OH⁷⁺ at a bond length of 0.3: a two-sided bound from Temple's inequality, with a James–Coolidge function

Electrons 1 and 2 move around two fixed nuclei on the z axis: A, of charge 8, at z = −0.15, and B, of charge 1, at z = 0.15. Electron 1's distances from them are a₁ and b₁, electron 2's are a₂ and b₂, u is the distance between the electrons, and ∇ acts on the coordinates of both. E is the ground-state energy. In atomic units, without the constant Coulomb energy between A and B,
  H = −∇²/2 + V, with V = −8/a₁ − 8/a₂ − 1/b₁ − 1/b₂ + 1/u.
The task is to bound E from both sides, without a basis set. Proved bounds are rounded outwards at each step, starting from unrounded values, and the window comes from the printed bounds.

Use the prolate spheroidal coordinates λ₁ = (a₁ + b₁)/0.3 and μ₁ = (a₁ − b₁)/0.3, let p₁ = λ₁² − μ₁², and likewise for electron 2, so that V = 1/u − 60λ₁/p₁ − 60λ₂/p₂ + 140μ₁/(3p₁) + 140μ₂/(3p₂). The ground state is unique and positive, so it is a function of λ₁, μ₁, λ₂, μ₂ and u that is symmetric in 1 and 2. With Δ = ∇²,
  |∇λ₁|² = 400(λ₁² − 1)/(9p₁), |∇μ₁|² = 400(1 − μ₁²)/(9p₁), |∇u|² = 2, Δλ₁ = 800λ₁/(9p₁), Δμ₁ = −800μ₁/(9p₁), Δu = 4/u,
  ∇λ₁·∇u = (λ₁(p₁ − λ₂² − μ₂² + 400u²/9) + 2λ₂μ₁μ₂)/(2up₁),
  ∇μ₁·∇u = −(μ₁(−p₁ − λ₂² − μ₂² + 400u²/9) + 2λ₁λ₂μ₂)/(2up₁),
and likewise with 1 and 2 exchanged. The other products of gradients are 0.

Let E₁ be the next level among states of this form. On these states (H − E)(H − E₁) ≥ 0, as no level lies between. For a trial state with mean ⟨H⟩ < E₁ and variance σ² = ⟨H²⟩ − ⟨H⟩², that gives
  ⟨H⟩ − σ²/(E₁ − ⟨H⟩) ≤ E ≤ ⟨H⟩ (Temple's inequality).
E₁ may be replaced by a proved lower bound that is still above ⟨H⟩, but not by a variational estimate, which is too high. So first bound E₁ from below.

Leaving out the repulsion can only lower each level, and leaves sums of two orbital energies. The two orbitals have opposite angular momenta about the axis, and a larger angular momentum costs more. The lowest such state of this form is 1σ², and every other is at least as high as 1σ2σ or 1π².

To bound the orbital energies from below, let T = (k² − ∇²)/2 for one electron, and let −U be its attraction to the nuclei. By the Birman–Schwinger principle, it has as many levels below −k²/2 as kT⁻¹U has eigenvalues above k. For one nucleus of charge Z, that operator's eigenvalues are Z/n, and its eigenfunctions are the Sturmians of shell n, which are hydrogen-like orbitals that all have the exponent k. Keep the shells n ≤ N on each nucleus, and raise its other eigenvalues to Z/(N + 1). The result is the constant 9/(N + 1) plus an operator of finite rank, whose eigenvalues come from the Sturmians' overlaps, such as (1 + kR) exp(−kR) for two 1s Sturmians a distance R apart. Solving for k, separately for each parity in x and y, gives these lower bounds:
  orbital | N = 1 | N = 2 | N = 3
  1σ | −36.50 | −35.71 | −35.50
  2σ | −11.62 | −10.80 | −10.71
  1π | −10.13 | −9.85 | −9.82
Those for N = 3 were verified in interval arithmetic. They give −46.21 for 1σ2σ and −19.64 for 1π², which proves E₁ ≥ −46.21.

Now take ψ = P exp(−S), with P a polynomial and S = α(λ₁ + λ₂) + β(μ₁ + μ₂). Then
  Hψ = (WP + ∇S·∇P − ΔP/2) exp(−S), with W = V + ΔS/2 − |∇S|²/2.
If every term of P has a factor 1 + u/2 or u², the pole 1/u cancels. The variance is the mean square of Hψ/ψ − ⟨H⟩, the deviation of the local energy. The tables of regions show where that is large, but do not steer the search. Each round screens the unused terms in a fixed list of 46, with rough integrals and exponents. It shortlists the three that look best and, at random, up to three that look poorer, optimizes these more accurately, and keeps whichever gives the least σ². From round 4 on, it also keeps the runner-up, not counting near-ties, if that cuts σ² by a further 12% or so. For each state that is kept, P is optimized again after S is rounded. These rounds are only computed, and the last state is then treated rigorously.

Start with S = 1.23(λ₁ + λ₂) + 1.16(μ₁ + μ₂) and P = 1 + u/2.
Then ⟨H⟩ ≈ −65.65 and σ² ≈ 5.4. Temple's correction is about 5.4/19 ≈ 0.28.

Round 1. Of five regions, which may overlap, these have the largest shares of the variance:
  region | probability | share of σ² | mean deviation there
  u < 0.2 | 30% | 32% | −0.7
  an electron within 0.05 of a nucleus | 9% | 29% | −0.9
  μ₁μ₂ > 0.4 | 36% | 30% | within ±0.05
With the parameters that minimize σ² for each shortlisted term:
  term | its coefficient | ⟨H⟩ | σ²
  (1 + u/2)(λ₁λ₂μ₁ + λ₁λ₂μ₂) | −0.0073 | −65.64 | 5.06
  (1 + u/2)(λ₁μ₂² + λ₂μ₁²) | 0.018 | −65.67 | 3.49
  u²(μ₁ + μ₂) | 0.24 | −65.66 | 3.98
  u² | −0.33 | −65.65 | 4.09
  u³(μ₁²μ₂ + μ₁μ₂²) | no gain (meaning under about 1%)
  u³(λ₁μ₁ + λ₂μ₂) | 0.090 | −65.65 | 5.04
Keep (1 + u/2)(λ₁μ₂² + λ₂μ₁²). Rounded, S = 1.24(λ₁ + λ₂) + 1.11(μ₁ + μ₂) and P = (1 + u/2)(1 + 0.02(λ₁μ₂² + λ₂μ₁²)).
Then ⟨H⟩ ≈ −65.67 and σ² ≈ 3.5. Temple's correction is about 3.5/19 ≈ 0.18.

Round 2. Of five regions, which may overlap, these have the largest shares of the variance:
  region | probability | share of σ² | mean deviation there
  u < 0.2 | 30% | 36% | −0.9
  an electron within 0.05 of a nucleus | 9% | 30% | −0.1
  μ₁μ₂ > 0.4 | 35% | 38% | −0.2
With the parameters that minimize σ² for each shortlisted term:
  term | its coefficient | ⟨H⟩ | σ²
  u²(μ₁³ + μ₂³) | 0.23 | −65.68 | 2.05
  (1 + u/2)(μ₁³ + μ₂³) | no gain
  u²(λ₁²μ₂ + λ₂²μ₁) | 0.013 | −65.67 | 3.11
  u²(μ₁ + μ₂) | 0.27 | −65.68 | 1.84
  u² | −0.34 | −65.68 | 2.14
Keep u²(μ₁ + μ₂). Rounded, S = 1.23(λ₁ + λ₂) + 1.12(μ₁ + μ₂) and P = (1 + u/2)(1 + 0.02(λ₁μ₂² + λ₂μ₁²)) + 0.3u²(μ₁ + μ₂).
Then ⟨H⟩ ≈ −65.68 and σ² ≈ 1.9. Temple's correction is about 1.9/19 ≈ 0.10.

Round 3. Of five regions, which may overlap, these have the largest shares of the variance:
  region | probability | share of σ² | mean deviation there
  u < 0.2 | 31% | 31% | within ±0.05
  an electron within 0.05 of a nucleus | 9% | 27% | −0.3
  an electron over 0.3 from both nuclei | 23% | 30% | −0.4
With the parameters that minimize σ² for each shortlisted term:
  term | its coefficient | ⟨H⟩ | σ²
  u² | −0.17 | −65.68 | 1.64
  u²(μ₁³ + μ₂³) | 0.11 | −65.68 | 1.68
  (1 + u/2)(λ₁λ₂μ₁ + λ₁λ₂μ₂) | −0.0030 | −65.68 | 1.79
Two more, within 2% of the best, are left out of the table.
Keep u². Rounded, S = 1.23(λ₁ + λ₂) + 1.11(μ₁ + μ₂) and P = (1 + u/2)(1 + 0.02(λ₁μ₂² + λ₂μ₁²)) + 0.2u²(μ₁ + μ₂) − 0.2u².
Then ⟨H⟩ ≈ −65.68 and σ² ≈ 1.7. Temple's correction is about 1.7/19 ≈ 0.089.

Round 4. Of five regions, which may overlap, these have the largest shares of the variance:
  region | probability | share of σ² | mean deviation there
  u < 0.2 | 31% | 34% | 0.2
  an electron within 0.05 of a nucleus | 9% | 33% | −0.5
  μ₁μ₂ > 0.4 | 36% | 31% | 0.2
With the parameters that minimize σ² for each shortlisted term:
  term | its coefficient | ⟨H⟩ | σ²
  (1 + u/2)(μ₁² + μ₂²) | 0.040 | −65.688 | 1.13
  (1 + u/2)(λ₁³ + λ₂³) | 0.0015 | −65.689 | 1.40
  u²(μ₁³ + μ₂³) | 0.13 | −65.686 | 1.42
  (1 + u/2)(μ₁ + μ₂) | no gain
  (1 + u/2)(μ₁²μ₂ + μ₁μ₂²) | −0.0053 | −65.685 | 1.60
The table's best two together give σ² ≈ 0.906.
Keep (1 + u/2)(μ₁² + μ₂²) and (1 + u/2)(λ₁³ + λ₂³). Rounded, S = 1.23(λ₁ + λ₂) + 1.09(μ₁ + μ₂) and P = (1 + u/2)(1 + 0.007(λ₁μ₂² + λ₂μ₁²) + 0.04(μ₁² + μ₂²) + 0.0015(λ₁³ + λ₂³)) + 0.1u²(μ₁ + μ₂) − 0.4u².
Then ⟨H⟩ ≈ −65.691 and σ² ≈ 0.94. Temple's correction is about 0.94/19 ≈ 0.049.

Round 5. Of five regions, which may overlap, these have the largest shares of the variance:
  region | probability | share of σ² | mean deviation there
  u < 0.2 | 31% | 38% | 0.1
  an electron over 0.3 from both nuclei | 24% | 26% | −0.2
  μ₁μ₂ > 0.4 | 36% | 33% | 0.3
With the parameters that minimize σ² for each shortlisted term:
  term | its coefficient | ⟨H⟩ | σ²
  (1 + u/2)(μ₁³ + μ₂³) | 0.011 | −65.692 | 0.769
  (1 + u/2)(λ₁μ₂ + λ₂μ₁) | −0.022 | −65.694 | 0.724
  μ₁μ₂u² | −0.055 | −65.692 | 0.895
  (1 + u/2)(λ₁²μ₂ + λ₂²μ₁) | −0.0044 | −65.694 | 0.783
The table's best two together give σ² ≈ 0.637.
Keep (1 + u/2)(λ₁μ₂ + λ₂μ₁) and (1 + u/2)(μ₁³ + μ₂³). Rounded, S = 1.235(λ₁ + λ₂) + 1.068(μ₁ + μ₂) and P = (1 + u/2)(1 − 0.0009(λ₁μ₂² + λ₂μ₁²) + 0.06(μ₁² + μ₂²) + 0.0014(λ₁³ + λ₂³) − 0.02(λ₁μ₂ + λ₂μ₁) + 0.009(μ₁³ + μ₂³)) + 0.2u²(μ₁ + μ₂) − 0.3u².
Then ⟨H⟩ ≈ −65.693 and σ² ≈ 0.65. Temple's correction is about 0.65/19 ≈ 0.034.

Round 6. With the parameters that minimize σ² for each shortlisted term:
  term | its coefficient | ⟨H⟩ | σ²
  μ₁μ₂u³ | no gain
  (1 + u/2)(λ₁μ₁² + λ₂μ₂²) | −0.013 | −65.696 | 0.559
  u³(μ₁ + μ₂) | −0.29 | −65.695 | 0.532
  u²(λ₁²μ₂ + λ₂²μ₁) | −0.0031 | −65.694 | 0.627
  (1 + u/2)(λ₁μ₁ + λ₂μ₂) | 0.018 | −65.696 | 0.535
  (1 + u/2)(λ₁ + λ₂) | 0.11 | −65.696 | 0.466
The table's best two together give σ² ≈ 0.384.
Keep (1 + u/2)(λ₁ + λ₂) and u³(μ₁ + μ₂). Rounded, S = 1.31(λ₁ + λ₂) + 1.06(μ₁ + μ₂) and P = (1 + u/2)(1 + 0.002(λ₁μ₂² + λ₂μ₁²) + 0.078(μ₁² + μ₂²) + 0.0025(λ₁³ + λ₂³) − 0.029(λ₁μ₂ + λ₂μ₁) + 0.011(μ₁³ + μ₂³) + 0.105(λ₁ + λ₂)) + 0.4u²(μ₁ + μ₂) − 0.5u² − 0.38u³(μ₁ + μ₂).
Then ⟨H⟩ ≈ −65.696 and σ² ≈ 0.40. Temple's correction is about 0.40/19 ≈ 0.021.

Round 7. Of five regions, which may overlap, these have the largest shares of the variance:
  region | probability | share of σ² | mean deviation there
  u < 0.2 | 31% | 55% | 0.2
  an electron within 0.05 of a nucleus | 9% | 26% | 0.1
  μ₁μ₂ > 0.4 | 36% | 45% | 0.3
With the parameters that minimize σ² for each shortlisted term:
  term | its coefficient | ⟨H⟩ | σ²
  (1 + u/2)(μ₁ + μ₂) | −0.047 | −65.697 | 0.366
  (1 + u/2)(λ₁μ₁ + λ₂μ₂) | 0.021 | −65.698 | 0.323
  u³ | 0.16 | −65.697 | 0.379
  (1 + u/2)(λ₁μ₁² + λ₂μ₂²) | −0.013 | −65.697 | 0.342
  (1 + u/2)(λ₁² + λ₂²) | 0.019 | −65.697 | 0.345
Keep (1 + u/2)(λ₁μ₁ + λ₂μ₂). Rounded, S = 1.31(λ₁ + λ₂) + 1.08(μ₁ + μ₂) and P = (1 + u/2)(1 + 0.002(λ₁μ₂² + λ₂μ₁²) + 0.084(μ₁² + μ₂²) + 0.0025(λ₁³ + λ₂³) − 0.02(λ₁μ₂ + λ₂μ₁) + 0.016(μ₁³ + μ₂³) + 0.124(λ₁ + λ₂) + 0.02(λ₁μ₁ + λ₂μ₂)) + 0.36u²(μ₁ + μ₂) − 0.55u² − 0.4u³(μ₁ + μ₂).
Then ⟨H⟩ ≈ −65.697 and σ² ≈ 0.33. Temple's correction is about 0.33/19 ≈ 0.017.

Round 8. With the parameters that minimize σ² for each shortlisted term:
  term | its coefficient | ⟨H⟩ | σ²
  u²(λ₁μ₂² + λ₂μ₁²) | no gain
  (1 + u/2)(λ₁²λ₂ + λ₁λ₂²) | 0.0026 | −65.698 | 0.313
  u²(μ₁² + μ₂²) | no gain
  (1 + u/2)(λ₁² + λ₂²) | 0.016 | −65.698 | 0.295
Two more, within 2% of the best, are left out of the table.
Keep (1 + u/2)(λ₁² + λ₂²). Rounded, S = 1.31(λ₁ + λ₂) + 1.08(μ₁ + μ₂) and P = (1 + u/2)(1 + 0.002(λ₁μ₂² + λ₂μ₁²) + 0.08(μ₁² + μ₂²) − 0.0002(λ₁³ + λ₂³) − 0.02(λ₁μ₂ + λ₂μ₁) + 0.016(μ₁³ + μ₂³) + 0.09(λ₁ + λ₂) + 0.02(λ₁μ₁ + λ₂μ₂) + 0.016(λ₁² + λ₂²)) + 0.36u²(μ₁ + μ₂) − 0.55u² − 0.4u³(μ₁ + μ₂).
Then ⟨H⟩ ≈ −65.698 and σ² ≈ 0.30. Temple's correction is about 0.30/19 ≈ 0.016.

Round 9. Of five regions, which may overlap, these have the largest shares of the variance:
  region | probability | share of σ² | mean deviation there
  u < 0.2 | 30% | 49% | 0.1
  an electron within 0.05 of a nucleus | 9% | 30% | −0.1
  μ₁μ₂ > 0.4 | 35% | 44% | 0.1
With the parameters that minimize σ² for each shortlisted term:
  term | its coefficient | ⟨H⟩ | σ²
  λ₁λ₂u² | 0.013 | −65.698 | 0.285
  u²(μ₁³ + μ₂³) | 0.064 | −65.698 | 0.275
  u²(λ₁μ₁ + λ₂μ₂) | −0.071 | −65.698 | 0.266
  (1 + u/2)(λ₁λ₂μ₁ + λ₁λ₂μ₂) | no gain
  u⁴(μ₁ + μ₂) | 0.57 | −65.698 | 0.275
Keep u²(λ₁μ₁ + λ₂μ₂). Rounded, S = 1.31(λ₁ + λ₂) + 1.08(μ₁ + μ₂) and P = (1 + u/2)(1 + 0.002(λ₁μ₂² + λ₂μ₁²) + 0.079(μ₁² + μ₂²) − 0.00056(λ₁³ + λ₂³) − 0.025(λ₁μ₂ + λ₂μ₁) + 0.015(μ₁³ + μ₂³) + 0.091(λ₁ + λ₂) + 0.024(λ₁μ₁ + λ₂μ₂) + 0.016(λ₁² + λ₂²)) + 0.4u²(μ₁ + μ₂) − 0.55u² − 0.29u³(μ₁ + μ₂) − 0.069u²(λ₁μ₁ + λ₂μ₂).
Then ⟨H⟩ ≈ −65.698 and σ² ≈ 0.28. Temple's correction is about 0.28/19 ≈ 0.015.

Round 10. With the parameters that minimize σ² for each shortlisted term:
  term | its coefficient | ⟨H⟩ | σ²
  u²(λ₁²μ₁ + λ₂²μ₂) | 0.046 | −65.698 | 0.227
  (1 + u/2)(μ₁ + μ₂) | −0.032 | −65.698 | 0.264
  (1 + u/2)(λ₁²μ₁ + λ₂²μ₂) | no gain
  u⁴(μ₁ + μ₂) | 0.61 | −65.698 | 0.245
  u³(λ₁μ₁ + λ₂μ₂) | 0.18 | −65.698 | 0.243
Keep u²(λ₁²μ₁ + λ₂²μ₂). Rounded, S = 1.32(λ₁ + λ₂) + 1.08(μ₁ + μ₂) and P = (1 + u/2)(1 + 0.003(λ₁μ₂² + λ₂μ₁²) + 0.08(μ₁² + μ₂²) + 0.0009(λ₁³ + λ₂³) − 0.029(λ₁μ₂ + λ₂μ₁) + 0.015(μ₁³ + μ₂³) + 0.115(λ₁ + λ₂) + 0.03(λ₁μ₁ + λ₂μ₂) + 0.011(λ₁² + λ₂²)) + 0.64u²(μ₁ + μ₂) − 0.58u² − 0.35u³(μ₁ + μ₂) − 0.26u²(λ₁μ₁ + λ₂μ₂) + 0.04u²(λ₁²μ₁ + λ₂²μ₂).
Then ⟨H⟩ ≈ −65.698 and σ² ≈ 0.24. Temple's correction is about 0.24/19 ≈ 0.013.

Round 11. Of five regions, which may overlap, these have the largest shares of the variance:
  region | probability | share of σ² | mean deviation there
  u < 0.2 | 30% | 46% | within ±0.05
  an electron within 0.05 of a nucleus | 9% | 22% | within ±0.05
  μ₁μ₂ > 0.4 | 35% | 40% | 0.1
With the parameters that minimize σ² for each shortlisted term:
  term | its coefficient | ⟨H⟩ | σ²
  u²(λ₁² + λ₂²) | no gain
  μ₁μ₂u² | −0.12 | −65.698 | 0.206
  (1 + u/2)(λ₁μ₁μ₂ + λ₂μ₁μ₂) | −0.0060 | −65.698 | 0.198
One more, within 2% of the best, is left out of the table.
Keep (1 + u/2)(λ₁μ₁μ₂ + λ₂μ₁μ₂). Rounded, S = 1.33(λ₁ + λ₂) + 1.08(μ₁ + μ₂) and P = (1 + u/2)(1 + 0.003(λ₁μ₂² + λ₂μ₁²) + 0.083(μ₁² + μ₂²) + 0.001(λ₁³ + λ₂³) − 0.033(λ₁μ₂ + λ₂μ₁) + 0.015(μ₁³ + μ₂³) + 0.13(λ₁ + λ₂) + 0.027(λ₁μ₁ + λ₂μ₂) + 0.013(λ₁² + λ₂²) − 0.006(λ₁μ₁μ₂ + λ₂μ₁μ₂)) + 0.74u²(μ₁ + μ₂) − 0.64u² − 0.4u³(μ₁ + μ₂) − 0.32u²(λ₁μ₁ + λ₂μ₂) + 0.054u²(λ₁²μ₁ + λ₂²μ₂).
Then ⟨H⟩ ≈ −65.698 and σ² ≈ 0.20. Temple's correction is about 0.20/19 ≈ 0.011.

Round 12. With the parameters that minimize σ² for each shortlisted term:
  term | its coefficient | ⟨H⟩ | σ²
  (1 + u/2)(μ₁²μ₂ + μ₁μ₂²) | −0.0038 | −65.698 | 0.195
  u³(λ₁μ₂ + λ₂μ₁) | 0.069 | −65.698 | 0.187
  u²(μ₁³ + μ₂³) | 0.069 | −65.698 | 0.181
  u³(μ₁³ + μ₂³) | 0.089 | −65.698 | 0.189
Keep u²(μ₁³ + μ₂³). Rounded, S = 1.33(λ₁ + λ₂) + 1.08(μ₁ + μ₂) and P = (1 + u/2)(1 + 0.007(λ₁μ₂² + λ₂μ₁²) + 0.077(μ₁² + μ₂²) + 0.001(λ₁³ + λ₂³) − 0.031(λ₁μ₂ + λ₂μ₁) + 0.012(μ₁³ + μ₂³) + 0.13(λ₁ + λ₂) + 0.026(λ₁μ₁ + λ₂μ₂) + 0.014(λ₁² + λ₂²) − 0.007(λ₁μ₁μ₂ + λ₂μ₁μ₂)) + 0.66u²(μ₁ + μ₂) − 0.66u² − 0.4u³(μ₁ + μ₂) − 0.3u²(λ₁μ₁ + λ₂μ₂) + 0.05u²(λ₁²μ₁ + λ₂²μ₂) + 0.07u²(μ₁³ + μ₂³).
Then ⟨H⟩ ≈ −65.698 and σ² ≈ 0.19. Temple's correction is about 0.19/19 ≈ 0.010.
One more round still finds a gain, but only 12 rounds were planned, so stop here.

For the last state kept, Neumann's expansion of 1/u reduces the integrals to one dimension, where they were enclosed in interval arithmetic. One term of (Hψ)² has a factor 1/u², which that expansion can't treat. It is the square of a vector's component along the line between the electrons, and where they are close it was bounded by the whole vector's square, which adds a little to the variance. The result is ⟨H⟩ ≈ −65.698373 and σ² ≤ 0.191. Temple's correction is at most 0.191/19.4 ≤ 0.00985, which proves −65.70823 ≤ E ≤ −65.69837, a window of 0.0099.